Order of two Bloch levels at Γ in a body-centred tetragonal lattice with space group I4̄

A particle in the infinite continuum has H = −∇² + V, with

V = −0.8 C₁ + C₂ − 0.5 C₃
C₁ = cos x cos z + cos y cos z
C₂ = sin x sin y sin 2z
C₃ = cos x sin 3z − cos y sin 3z

The coordinates are the phases bᵢ·r of the conventional cell's reciprocal basis, so ∇² = ∂x² + ∂y² + 0.25∂z², with energies in units of ħ²b₁²/2m. Reciprocal vectors G = (h, j, l) have integer entries with h + j + l even, and |G|² = h² + j² + 0.25l².

At Bloch vector k = (0, 0, 0), sector A is odd under (x, y, z) → (−y, x, −z). Sector B is even under (−y, x, −z). Bound their lowest levels, E_A and E_B, and Δ = E_B − E_A.

Bounds are rounded outwards (lower ones down, upper ones up). Percentages and bounds on Δ come from the printed numbers.

Term by term V ≥ −(0.8×2 + 1×1 + 0.5×2) = −3.6, and subdividing the cell proves V ≥ v = −1.61.

Sector A has symmetrized waves of kinetic energy 1, 1.25, 1.25, …, of which 15 are needed.

function | kinetic energy t | mean square
f₁ = sin 2z | 1 | 1/2
f₂ = cos x cos z − cos y cos z | 1.25 | 1/2
f₃ = cos x sin z + cos y sin z | 1.25 | 1/2
f₄ = sin x sin y | 2 | 1/4
f₅ = cos x cos y sin 2z | 3 | 1/8
f₆ = cos x sin 3z + cos y sin 3z | 3.25 | 1/2
f₇ = cos 2x cos 2z − cos 2y cos 2z | 5 | 1/2
f₈ = cos 2x sin 2z + cos 2y sin 2z | 5 | 1/2
f₉ = cos(2x + y) cos z − cos(x − 2y) cos z | 5.25 | 1/2
f₁₀ = cos(2x − y) cos z − cos(x + 2y) cos z | 5.25 | 1/2
f₁₁ = sin x sin y cos 4z | 6 | 1/8
f₁₂ = cos(2x + y) cos 3z − cos(x − 2y) cos 3z | 7.25 | 1/2
f₁₃ = cos(2x − y) cos 3z − cos(x + 2y) cos 3z | 7.25 | 1/2
f₁₄ = cos x cos 5z − cos y cos 5z | 7.25 | 1/2
f₁₅ = cos 2x cos 4z − cos 2y cos 4z | 8 | 1/2

C₁f₁ = (1/2) f₃ + (1/2) f₆
C₂f₁ = (1/2) f₄ − (1/2) f₁₁
C₃f₁ = (1/2) f₂ − (1/2) f₁₄
Vf₁ = −0.25 f₂ − 0.4 f₃ + 0.5 f₄ − 0.4 f₆ − 0.5 f₁₁ + 0.25 f₁₄
C₁f₃ = (1/2) f₁ + f₅ + (1/4) f₈
C₂f₃ = −(1/8) f₉ + (1/8) f₁₀ + (1/8) f₁₂ − (1/8) f₁₃
C₃f₃ = (1/4) f₇ − (1/4) f₁₅
Vf₃ = −0.4 f₁ − 0.8 f₅ − 0.125 f₇ − 0.2 f₈ − 0.125 f₉ + 0.125 f₁₀ + 0.125 f₁₂ − 0.125 f₁₃ + 0.125 f₁₅

So f₁ has energy θ = 1, and squared couplings (after normalization) w₂ = 0.25² = 0.0625, w₃ = 0.4² = 0.16, w₄ = 0.5²/2 = 0.125, w₆ = 0.4² = 0.16, w₁₁ = 0.5²/4 = 0.0625 and w₁₄ = 0.25² = 0.0625. Orthogonal to f₁ and f₃, H ≥ t + v ≥ 1.25 − 1.61 = −0.36. So E = −0.42 is a lower bound if the Schur complement of H − E on f₁ and f₃ is nonnegative. Each other function lowers that by at most the product of its couplings over t + v − E, which leaves 1/2 × [[a, b], [b, c]], with
a = 1.42 − 0.0625/0.06 − 0.125/0.81 − 0.16/2.06 − 0.0625/4.81 − 0.0625/6.06 ≥ 0.123
c = 1.67 − 0.16/1.81 − 0.055625/3.81 − 0.03125/4.06 − 0.03125/6.06 − 0.015625/6.81 ≥ 1.551
b = −0.4
As a > 0 and ac ≥ b², E_A ≥ −0.42. From above, f₁ + u f₃ has energy (1 − 0.8 u + 1.25 u²)/(1 + u²), and u = 0.74 gives E_A ≤ 0.71.

Sector B starts at t = 0, 1, 1.25, …, of which 15 are needed.

function | t | mean square
g₁ = 1 | 0 | 1
g₂ = cos 2z | 1 | 1/2
g₃ = cos x cos z + cos y cos z | 1.25 | 1/2
g₄ = cos x cos y | 2 | 1/4
g₅ = cos x cos y cos 2z | 3 | 1/8
g₆ = sin x sin y sin 2z | 3 | 1/8
g₇ = cos x sin 3z − cos y sin 3z | 3.25 | 1/2
g₈ = cos 2x + cos 2y | 4 | 1
g₉ = cos 2x cos 2z + cos 2y cos 2z | 5 | 1/2
g₁₀ = cos 2x sin 2z − cos 2y sin 2z | 5 | 1/2
g₁₁ = cos(2x + y) sin z − cos(x − 2y) sin z | 5.25 | 1/2
g₁₂ = cos(2x − y) sin z − cos(x + 2y) sin z | 5.25 | 1/2
g₁₃ = cos(2x + y) sin 3z − cos(x − 2y) sin 3z | 7.25 | 1/2
g₁₄ = cos(2x − y) sin 3z − cos(x + 2y) sin 3z | 7.25 | 1/2
g₁₅ = cos 2x sin 4z − cos 2y sin 4z | 8 | 1/2

C₁g₁ = g₃
C₂g₁ = g₆
C₃g₁ = g₇
Vg₁ = −0.8 g₃ + g₆ − 0.5 g₇
C₁g₃ = (1/2) g₁ + (1/2) g₂ + g₄ + g₅ + (1/4) g₈ + (1/4) g₉
C₂g₃ = −(1/8) g₁₁ + (1/8) g₁₂ − (1/8) g₁₃ + (1/8) g₁₄
C₃g₃ = (1/4) g₁₀ + (1/4) g₁₅
Vg₃ = −0.4 g₁ − 0.4 g₂ − 0.8 g₄ − 0.8 g₅ − 0.2 g₈ − 0.2 g₉ − 0.125 g₁₀ − 0.125 g₁₁ + 0.125 g₁₂ − 0.125 g₁₃ + 0.125 g₁₄ − 0.125 g₁₅

Here θ = 0, and w₃ = 0.8²/2 = 0.32, w₆ = 1²/8 = 0.125 and w₇ = 0.5²/2 = 0.125. Keeping g₁ and g₃, with E = −0.756 below 1 − 1.61:
a = 0.756 − 0.125/2.146 − 0.125/2.396 ≥ 0.6455
c = 1.003 − 0.08/0.146 − 0.16/1.146 − 0.08/2.146 − 0.04/3.146 − 0.0278125/4.146 − 0.015625/4.396 − 0.015625/6.396 − 0.0078125/7.146 ≥ 0.2516
b = −0.4
As a > 0 and ac ≥ b², E_B ≥ −0.756. From above, g₁ + u g₃ has energy (−0.8 u + 0.625 u²)/(1 + 0.5 u²), and u = 0.54 gives E_B ≤ −0.217.

So far −1.466 ≤ Δ ≤ 0.203, which leaves the order open. Now let P project on a sector's n functions of least kinetic energy, listed above or not. Ritz's upper bound ignores the rest. Schur's lower bound keeps the couplings to them, but lowers V to −1.61 among them. Aronszajn's lowers W = V + 1.61 ≥ 0 to WP(PWP)⁻¹PW, and also bounds the second level, which Temple's inequality needs.

sector | n | Ritz (upper) | Schur | Aronszajn | Temple | (upper − best lower)/splitting | time
A | 1 | 1.00 | −0.54 | −0.39 | no bound | 169% | 4 ms
A | 3 | 0.64 | 0.14 | 0.22 | −5.69 | 51% | 4 ms
A | 8 | 0.530 | 0.475 | 0.481 | 0.187 | 5.9% | 5 ms
A | 18 | 0.503 | 0.490 | 0.491 | 0.392 | 1.5% | 6 ms
A | 40 | 0.49355 | 0.49326 | 0.49326 | 0.48866 | 0.035% | 10 ms
A | 89 | 0.4932954 | 0.4932937 | 0.4932938 | 0.4932476 | 0.00019% | 24 ms
B | 1 | 0.00 | −0.82 | −0.67 | no bound | 81% | 4 ms
B | 4 | −0.23 | −0.44 | −0.40 | −0.79 | 21% | 4 ms
B | 9 | −0.321 | −0.335 | −0.334 | −0.380 | 1.6% | 5 ms
B | 25 | −0.3295 | −0.3308 | −0.3307 | −0.3391 | 0.15% | 7 ms
B | 57 | −0.3305171 | −0.3305268 | −0.3305267 | −0.3306625 | 0.0012% | 14 ms

Hence −0.8238221 ≤ Δ ≤ −0.8238109, and B is lower. Among all the levels at this k (uncertified), E_A is band 2 and E_B is band 1.

First-order perturbation theory gives Δ = −1. Second order gives 1 − 0.2225/0.25 − 0.125/1 − 0.16/2.25 − 0.0625/5 − 0.0625/6.25 ≈ −0.1086 for A, which is provably too low, by about 73% of |Δ|. For B it gives 0 − 0.32/1.25 − 0.125/3 − 0.125/3.25 ≈ −0.3361, which is provably too low, by about 0.68% of |Δ|.

Against E_A ≈ 0.4933, at n = 8 the Ritz value, 0.5295, is 0.0362 too high and the Schur bound, 0.4750, is 0.0183 too low. The omitted part of the state has mean kinetic energy 5.4 and mean potential −0.2 (uncertified), where the bound assumes −1.61. Giving every omitted function the least of their kinetic energies, 4, makes the Schur bound 0.4340, which multiplies its error by 3.2. Using the floor −3.6 instead makes the Schur bound 0.1362, which multiplies its error by 20.